A four-state model of the dipole moment μ_z of HMgBr, bounded by hand

HMgBr is linear, in the order H–Mg–Br along z. It has Mg–H = 1.68 Å and Mg–Br = 2.36 Å. Take the Coulomb Hamiltonian Ĥ of 8 electrons (40 more are frozen) in 8 orbitals: 11σ² 12σ² 5π⁴ of Hartree–Fock (RHF) in cc-pVDZ, and the 4 virtual combinations closest to the ANO-RCC-MB space. A is the dipole moment μ_z, Σqz over all charges q, about the centre of nuclear charge (in D).

Keep only the RHF determinant Φ and the normalized parts 12σ² → 14σ² of ĤΦ, 12σ → 13σ of AΦ and 12σ² → 13σ 14σ of ĤΦ. In that order, rounding defines a finite model. With rows separated by semicolons, the energy above Φ's, in 0.01 Eh, is
H = [0, 6, 0, 5; 6, 115, 5, −6; 0, 5, 34, −2; 5, −6, −2, 96],
and A = −1.697 + 0.1B, with
B = [0, 0, 47, 0; 0, −5, 0, 66; 47, 0, −53, 2; 0, 66, 2, −56].
Enclose ⟨B⟩ in the lowest eigenvector ψ of H, whose eigenvalue is E₀. Bounds are rounded outwards.

The bounds on s² and 2sΔ, and the second proof's energy U, are rounded up before they are used. Widths and the percentage come from the printed numbers.

Without its first row and column, H has Gershgorin discs that start at 115 − 5 − 6 = 104, 34 − 5 − 2 = 27 and 96 − 6 − 2 = 88. By interlacing, its second eigenvalue is at least β = 27. The discs of B give −124 ≤ B ≤ 61. A trial vector with mean energy U and variance σ² is within an angle of ψ whose sine s obeys s² ≤ σ²/(σ² + (β − U)²). If B has mean b and variance Δ² in it, splitting ψ along and across it gives b − 2sΔ − s²(b + 124) ≤ ⟨B⟩ ≤ b + 2sΔ + s²(61 − b).

Φ itself has U = b = 0, σ² = 6² + 5² = 61 and Δ² = 47² = 2209. So s² ≤ 61/(61 + 27²) ≈ 0.0773, 2sΔ ≤ 26.2, and ⟨B⟩ lies in [−36, 31].

First-order perturbation theory gives (1, −6/115, 0/34, −5/96), and 20 times that rounds to v = (20, −1, 0, −1). Then v·v = 402, Hv = (−11, 11, −3, 10) and Bv = (0, −61, 938, −10), so U = −241/402 ≈ −0.599502, σ² = 351/402 − U² ≈ 0.51373, b = 71/402 ≈ 0.177 and Δ² = 883665/402 − b² ≈ 2198. So s² ≤ 0.51373/(0.51373 + 27.6²) ≈ 0.000674, 2sΔ ≤ 2.44, and ⟨B⟩ lies in [−2.4, 2.7].

Correcting each entry but the first by its residual over H_ii − U gives (20, −1 − 10.4/115.6, 3/34.6, −1 − 9.4/96.6), and 25 times that rounds to v = (500, −27, 2, −27). Then v·v = 251462, Hv = (−297, 67, −13, 66) and Bv = (94, −1647, 23340, −266), so U = −152117/251462 ≈ −0.6049304, σ² = 97223/251462 − U² ≈ 0.020690, b = 145331/251462 ≈ 0.578 and Δ² = 547547801/251462 − b² ≈ 2177. So s² ≤ 0.020690/(0.020690 + 27.605²) ≈ 2.72×10⁻⁵, 2sΔ ≤ 0.487, and ⟨B⟩ lies in [0.08, 1.07].

A second proof needs no gap. If H + λB − L is positive, its mean in ψ gives λ⟨B⟩ ≥ L − E₀ ≥ L − U, with U = −0.60493 from the last v. Each L is just under the lowest eigenvalue of H + λB, found numerically, at the best of 12 round λ of each sign. For λ = 0.002 and L = −0.6041 that matrix is [0.6041, 6, 0.094, 5; 6, 115.5941, 5, −5.868; 0.094, 5, 34.4981, −1.996; 5, −5.868, −1.996, 96.4921]. Eliminating from the last row up, exactly but shown rounded, leaves [0.345011, 6.304066, 0.197428; 6.304066, 115.237248, 4.878617; 0.197428, 4.878617, 34.456811], then [0.34388, 6.276113; 6.276113, 114.546502], and finally 0.34388 − 6.276113²/114.546502 ≈ 6×10⁻⁶. All pivots are positive, so ⟨B⟩ ≥ (−0.6041 + 0.60493)/0.002 = 0.415.

For λ = −0.002 and L = −0.60672 that matrix is [0.60672, 6, −0.094, 5; 6, 115.61672, 5, −6.132; −0.094, 5, 34.71272, −2.004; 5, −6.132, −2.004, 96.71872]. Eliminating from the last row up, exactly but shown rounded, leaves [0.348238, 6.317002, 0.009599; 6.317002, 115.227949, 4.872946; 0.009599, 4.872946, 34.671197], then [0.348236, 6.315653; 6.315653, 114.543069], and finally 0.348236 − 6.315653²/114.543069 ≈ 5×10⁻⁶. All pivots are positive, so ⟨B⟩ ≤ (−0.60672 + 0.60493)/(−0.002) = 0.895.

The second proof's interval is 2.1 times narrower than the first proof's best. Together they put ⟨B⟩ in [0.415, 0.895], and this model's ⟨A⟩ in [−1.6555, −1.6075] D. Diagonalization (uncertified) gives E₀ = −0.60515, a second eigenvalue of 33.7 against β = 27, and ⟨B⟩ = 0.656, of whose size the width is 73%. With all ¹A₁ states of these orbitals, ⟨A⟩ would be −1.56; the bounds cover neither the truncation nor the rounding.